Counting the vibrational levels of ³¹P–⁴⁰Ar

Let ρ = r/(4.2 Å) > 0 be the scaled separation in ³¹P–⁴⁰Ar, and u = 1/ρ. Without rotation, in cm⁻¹,

H = −B d²/dρ² + V, B = 0.05476, V = −51.9u⁶ − 244.8u⁸ + 215.5u¹⁰.

B belongs to the reduced mass 17.45 daltons. V was fitted to counterpoise-corrected CCSD(T) energies in a diffuse triple-zeta basis from 3.6 to 8.6 Å (rms error 2% of the depth), so its coefficients are not the true long-range constants. The rounded numbers define H, whose continuum starts at 0.

Bound the number N of negative eigenvalues, and the scattering length of this model. All claims are about this model, not about experiment.

Bounds on the scattering length, and figures marked "at least" or "at most", are rounded outwards (lower ones down, upper ones up).

The substitution ψ(ρ) = ρφ(u) turns ⟨H⟩/B into ∫(φ′² + qφ²)du, where bound states have φ(0) = 0, and

q = V/(Bu⁴) ≈ −947.8u² − 4470u⁴ + 3935u⁶.

The long tail is now a finite well, since q ≥ 0 beyond u ≈ 1.14831. Bargmann's bound is the integral of u|q| over that well, about 411.98 + 1708.21 − 1487.15 = 633.04, so N ≤ 633.

The curve Au¹⁰ − Cu⁶ is solvable at zero energy, by u·exp(−√(A/B)u⁴/4) times Laguerre polynomials, and gains a level each time C/√(AB) passes 5, 13, 21, …. It lies under V for A = 89 and C = 170.4, as 118.5 − 244.8u² + 126.5u⁴ ≥ 0. Then C/√(AB) = 77.19, so N ≤ 10.

By Sturm's oscillation theorem, N is the number of nodes of the solution of φ″ = qφ that decays into the repulsive wall; it need not vanish at u = 0. Enclose q between staircases and integrate from a point beyond which q ≥ 0. The higher staircase, started with φ = 0, raises H and can only lose nodes. The lower one, started with φ′ = 0, can only gain them. On 6 steps of 0.2, with the phase 0.2√(−q) of each step in units of π:

u | q at most | phase | nodes so far | q at least | phase | nodes so far
1.2 to 1 | 1120 | – | 0 | −1490 | 2.46 | 2
1 to 0.8 | −1400 | 2.38 | 2 | −1620 | 2.56 | 5
0.8 to 0.6 | −730 | 1.72 | 4 | −1410 | 2.39 | 7
0.6 to 0.4 | −240 | 0.99 | 5 | −740 | 1.73 | 9
0.4 to 0.2 | −40 | 0.40 | 5 | −250 | 1.01 | 10
0.2 to 0 | 0 | – | 5 | −50 | 0.45 | 11

These staircases give 5 ≤ N ≤ 11. Once the two counts agree, no level crosses zero between the staircases, and the scattering length −4.2φ′(0)/φ(0) Å lies between theirs. Starting from u = 1.3:

steps | N | scattering length (Å) | time
16 | 7 to 9 | no bound | 20 ms
64 | 8 | [−11, 18] | 80 ms
256 | 8 | [5.6, 10.6] | 10 ms
1024 | 8 | [7.6, 8.9] | 50 ms
4096 | 8 | [8.13, 8.44] | 200 ms
16384 | 8 | [8.249, 8.325] | 800 ms

So ³¹P–⁴⁰Ar has exactly 8 vibrational levels in this model. Bargmann's integral is 79.1 times that, and the solvable curve has 2 too many. The semiclassical count, the integer part of ∫√(−q)du/π + 3/8 = 8.599, is right. Gribakin and Flambaum's estimate of the length is 11.1389(1 − tan 8.0986397π) = 7.572 Å, which is too low by at least 0.67 Å. Some other isotopes, with 16384 steps:

pair | B | semiclassical | N | scattering length (Å)
³¹P–³⁶Ar | 0.05743 | 8.41 | 8 | [14.858, 14.927]
³¹P–³⁸Ar | 0.05602 | 8.51 | 8 | [11.458, 11.524]

Gaps and ratios use the printed bounds unless stated. Intermediate decimals and uncertified values are each rounded from full precision.